Two protons and four neutrons in the 0f7/2 shell with a Gaussian force: bounds on the lowest I = 4, T = 1 level

Two protons and four neutrons occupy one j = 7/2 orbit, a finite basis of 16 states, as in the simplest model of ⁴⁶Ti on a ⁴⁰Ca core. In MeV,
H = −2 n₀ − 0.94 n₁ − 0.41 n₂ − 0.53 n₃ − 0.21 n₄ − 0.59 n₅ − 0.11 n₆ − 1.25 n₇,
where n_J counts the pairs of angular momentum J = 0, …, 7 (isospin 1 for even J, 0 for odd). The pair energies come, scaled and rounded, from an attraction ∝ exp(−r²/μ²) in even partial waves, and a repulsion half as strong in odd ones, with μ = 0.5 in units of the oscillator length. Bound E, the lowest of the 17 levels with total spin I = 4 and isospin T = 1.

Bounds are rounded outwards (lower ones down, upper ones up), and the certificate's collected terms down. Gaps and percentages come from the printed numbers.

⟨H⟩ depends only on the mean n_J ≥ 0, so minimizing it under any conditions that every state obeys bounds E from below. There are 6·5/2 = 15 pairs, so E ≥ 15·(−2) = −30. Written as a sum over pairs, T² fixes Y = n₀ + n₂ + n₄ + n₆ at T(T + 1)/2 + 3·6·4/8 = 10. Likewise I² fixes X = 2 n₁ + 6 n₂ + 12 n₃ + 20 n₄ + 30 n₅ + 42 n₆ + 56 n₇ at I(I + 1) + 6·4·j(j + 1) = 20 + 378 = 398. These sum rules give −20.94, at n₀ = 151/21, n₆ = 59/21 and n₇ = 5.

The square of the rank-k multipole operator (k = 2, …, 7) can't be negative. Recoupled into pairs, it is G_k = 6 + 2 Σ R_k(J) n_J ≥ 0, with R_k(J) = −8(−1)^J{7/2 7/2 J; 7/2 7/2 k} (a 6j symbol). The isovector one (k ≥ 1) is G′_k = 18 + 2 (Σ_(J even) − 3 Σ_(J odd)) R_k(J) n_J ≥ 0. The SO(5) quasi-spin Casimir gives n₀ = [(6 − v)(16 − v)/4 + t(t + 1) − 2]/8 at seniority v and reduced isospin t. State counting allows (v, t) = (2, 1), (4, 2), (4, 1), (4, 0) and (6, 1), with n₀ = 7/4, 5/4, 3/4, 1/2 and 0, so n₀ ≤ 7/4.

Of these 14 inequalities the minimum violates six. Each step imposes the violated one that raises the bound most. Only the closest runners-up are named, and bounds come from the unrounded minima.
1. Imposing n₀ ≤ 7/4 gives E ≥ −12.57, at n₀ = 7/4, n₂ = 457/72, n₆ = 137/72 and n₇ = 5. In its place, G₇ (which was −8.4) would give −15.36, G₅ (which was −8.9) would give −16.74 and G′₁ (which was −18) would give −17.38.
2. G′₁ = 18 − (126 n₀ − 354 n₁ + 102 n₂ − 234 n₃ + 46 n₄ − 18 n₅ − 42 n₆ + 294 n₇)/63 is −17.8 there. Imposing G′₁ ≥ 0 gives E ≥ −11.58, at n₀ = 7/4, n₁ ≈ 1.30, n₂ = 211/48, n₆ = 185/48 and n₇ ≈ 3.70. In its place, G₇ (which was −3.4) would give −11.85.
3. G₃ = 6 − (462 n₀ + 286 n₁ + 22 n₂ − 186 n₃ − 202 n₄ + 6 n₅ + 238 n₆ − 98 n₇)/231 is −1.93 there. Imposing G₃ ≥ 0 gives E ≥ −11.46, at n₀ = 7/4, n₁ ≈ 1.301, n₂ ≈ 3.511, n₄ ≈ 1.448, n₆ ≈ 3.291 and n₇ ≈ 3.699.
Now all 14 hold. For a certificate, subtract the conditions with rounded multipliers, collect terms, and give all 15 pairs the lowest coefficient:
H ≥ H − 1.411 (7/4 − n₀) − 0.06938 G′₁ − 0.0625 G₃ − 0.9386 (Y − 10) − 0.005551 (X − 398)
≥ 7.5022 − 1.2639 n₀ − 1.2636 n₁ − 1.2637 n₂ − 0.9047 n₃ − 1.2637 n₄ − 0.7748 n₅ − 1.2637 n₆ − 1.2636 n₇
≥ 7.5022 − 15·1.2639 ≥ −11.46.
Leaving out one group at a time, the linear program falls to −12.58 without seniority, to −11.84 without the G′_k and to −11.58 without the odd-rank G_k, and can spare the even-rank G_k.

Trial states in this sector bound E from above. One of greatest G₂, with n_J ≈ 1.02, 0.82, 3.36, 0.89, 2.09, 0.33, 3.53, 2.96, gives E ≤ −9.38. The best I = 4, T = 1 vector in 119 determinants (30 ms), with n_J ≈ 1.58, 0.64, 1.96, 0.93, 3.08, 0.86, 3.38, 2.58, gives E ≤ −9.79. The best vector's excess of 1.67 MeV over −11.46 comes from the certificate's terms (multiplier times value in the unrounded state), led by 0.06938·6.89 for G′₁ (29%), 0.4891·0.858 for n₅ (25%), 0.3592·0.925 for n₃ (20%), 1.411·0.172 for (7/4 − n₀) (15%) and 0.0625·2.89 for G₃ (11%).

For O of the form a†a†a† (T1) or a†a†a (T2), the three-body terms of O†O + OO† ≥ 0 cancel, which leaves 37 matrix conditions on the n_J, of size ≤ 8. Step 3 violates twelve, above all T2 at rank 9/2 and isospin 1/2. That one implies −33 n₀ + 113 n₁ − 28 n₂ + 164 n₃ + 2 n₄ + 69 n₅ + 28 n₆ − 55 n₇ ≥ 0, where step 3 has −117, and this cut alone gives −11.04. With all 37, a minimum (uncertified) has n_J ≈ 1.75, 1.08, 2.69, 0.45, 2.07, 0.30, 3.48, 3.17.
conditions | E ≥ | gap | time
sum rules | −20.94 | 405% | <1 ms
linear program | −11.46 | 61% | 2 ms
+ T1 | −11.38 | 58% | 30 ms
+ T2 | −10.82 | 37% | 80 ms
Gaps to the upper bound are shares of the 2.75 MeV of binding below −7.04, the mean energy of all T = 1 states. So −10.82 ≤ E ≤ −9.79 MeV, with the lower bound from the T2 row, whose own certificate isn't printed.

Nearby spins have these numbers of levels, two lower bounds and upper bound.
I | levels | linear program | + T1, T2 | E ≤
0 | 5 | −12.86 | −11.69 | −11.60
1 | 4 | −10.12 | −9.39 | −8.32
2 | 13 | −11.53 | −10.91 | −10.32
3 | 11 | −10.08 | −9.36 | −8.41
4 | 17 | −11.46 | −10.82 | −9.79
5 | 13 | −10.70 | −10.08 | −9.01
6 | 16 | −11.34 | −10.66 | −9.78
7 | 11 | −9.85 | −9.18 | −8.16
The lowest T = 1 level lies at or below −11.60. Run on all 15 possible spins, listed or not, the linear program proves that it has I = 0, the least bound among the rest being −11.53 at I = 2.